Bounds on the magnetization of the infinite-U Hubbard model on a chain with four-rings, hexagons and five sites per cell at n = 4/5

Spin-½ electrons move on an infinite one-dimensional lattice with sites A, B, C, D and E in each cell, and the operators c are projected so that no site is doubly occupied. Each cell's bonds, with the far end's cell offset in brackets, are of four types:
  α: A–D, A–E
  β: B–D, B–E, C–D, C–E
  γ: A–A(1)
  δ: C–B(1)
Coordination numbers are 4 for A, and 3 for B, C, D and E.

  H = −Σ_bonds t T_ij,

with T_ij = Σ_σ (c†_iσ c_jσ + h.c.) and n_i = n_i↑ + n_i↓. Here t = 1. There are n = 4/5 electrons per site, or 4 per cell. Let m be twice the total Sᶻ per site, and e(m) the lowest energy per site at that m. How large can m be in a ground state, with and without a field term −b m?

Bounds are rounded outwards (lower ones down, upper ones up), and the lines' intercepts down. Percentages come from the printed numbers.

Lower bounds come from Anderson's argument. In a symmetry-averaged state equivalent terms have equal means, so one cell of H − μ Σ n_i − 2bSᶻ has the same mean as any cluster operator h with the same total coefficient for each type of term. That mean is at least the lowest level of h over all particle numbers. The equivalent sites are B ~ C and D ~ E. The coefficients are optimized on the sites A0 C0 D0 A1 B1, and then on A0 B0 C0 D0 E0 A1 B1 C1 D1 E1, there with T_ij and S_i·S_j allowed on further pairs (S_i the spin at i), in 9 s a point. Sites are named by position, so B1 is site B of cell 1. Upper bounds are from matrix-product states of bond dimension up to 56. The gap between the two is given relative to the energy 0.535 that the lowest trial state gains over uncorrelated sites, filled at random. These have energy 0.

At m = 2/3, with sites numbered from 1 as listed, the coefficients on five sites, at μ = 2.51 and b = 0, round to
  h = −2 T_13 − 4 T_23 − T_14 − T_25 − 2.19 n_1 − 0.32 n_4 − 4.69 n_2 − 0.33 n_5 − 5.02 n_3.
With 0, 1, 2, … electrons the lowest levels are about 0.00, −9.22, −12.37, −13.252, −13.249, −12.55. The proved minimum gives e ≥ [−13.2522 + 2.51 × 4]/5 ≥ −0.643. A separate certificate, not shown, has less rounded coefficients, and its own minimum over all particle numbers gives −0.642.

The table's other lower bounds, including all those on 10 sites, come from separate certificates that are not shown. Unless stated otherwise, what follows uses the better lower bound in each row. Full polarization is m = 4/5. Each certificate holds at every m, as a line of slope b below e(m).
m | lower bound, 5 sites | lower bound, 10 sites | upper bound | gap | the better bound's line
0 | −0.642 | −0.568 | −0.535 | 6.2% | −0.568
1/5 | −0.642 | −0.567 | −0.533 | 6.4% | −0.569 + 0.01m
2/5 | −0.642 | −0.564 | −0.531 | 6.2% | −0.572 + 0.02m
8/15 | −0.642 | −0.561 | −0.528 | 6.2% | −0.574 + 0.024m
3/5 | −0.642 | −0.559 | −0.526 | 6.2% | −0.589 + 0.05m
2/3 | −0.642 | −0.555 | −0.524 | 5.8% | −0.608 + 0.079m
4/5 | −0.642 | −0.532 | −0.518 | 2.6% | –
At full polarization any large enough b will do, so no line is listed.

Without a field, no line may lie above a trial energy at the ground state's m. Here the state with m = 0 reaches −0.535, and the table's lines give no useful limit on m. By convexity and spin reversal e(0) is the minimum, so full polarization costs at least −0.532 + 0.535 = 0.003 and at most −0.518 + 0.568 = 0.05 per site. To beat the state with m = 0, saturation needs b ≥ (−0.532 + 0.535)/0.8 ≥ 0.003.

Convexity also brackets the field that holds a given m between chords (lower limits under 0.01 are left out):
  m = 1/5: b ≤ (−0.518 + 0.567)/0.6 ≤ 0.09
  m = 2/5: b ≤ (−0.518 + 0.564)/0.4 ≤ 0.12
  m = 8/15: b ≤ (−0.518 + 0.561)/(4/15) ≤ 0.17
  m = 3/5: b ≤ (−0.518 + 0.559)/0.2 ≤ 0.21
  m = 2/3: b ≤ (−0.518 + 0.555)/(2/15) ≤ 0.28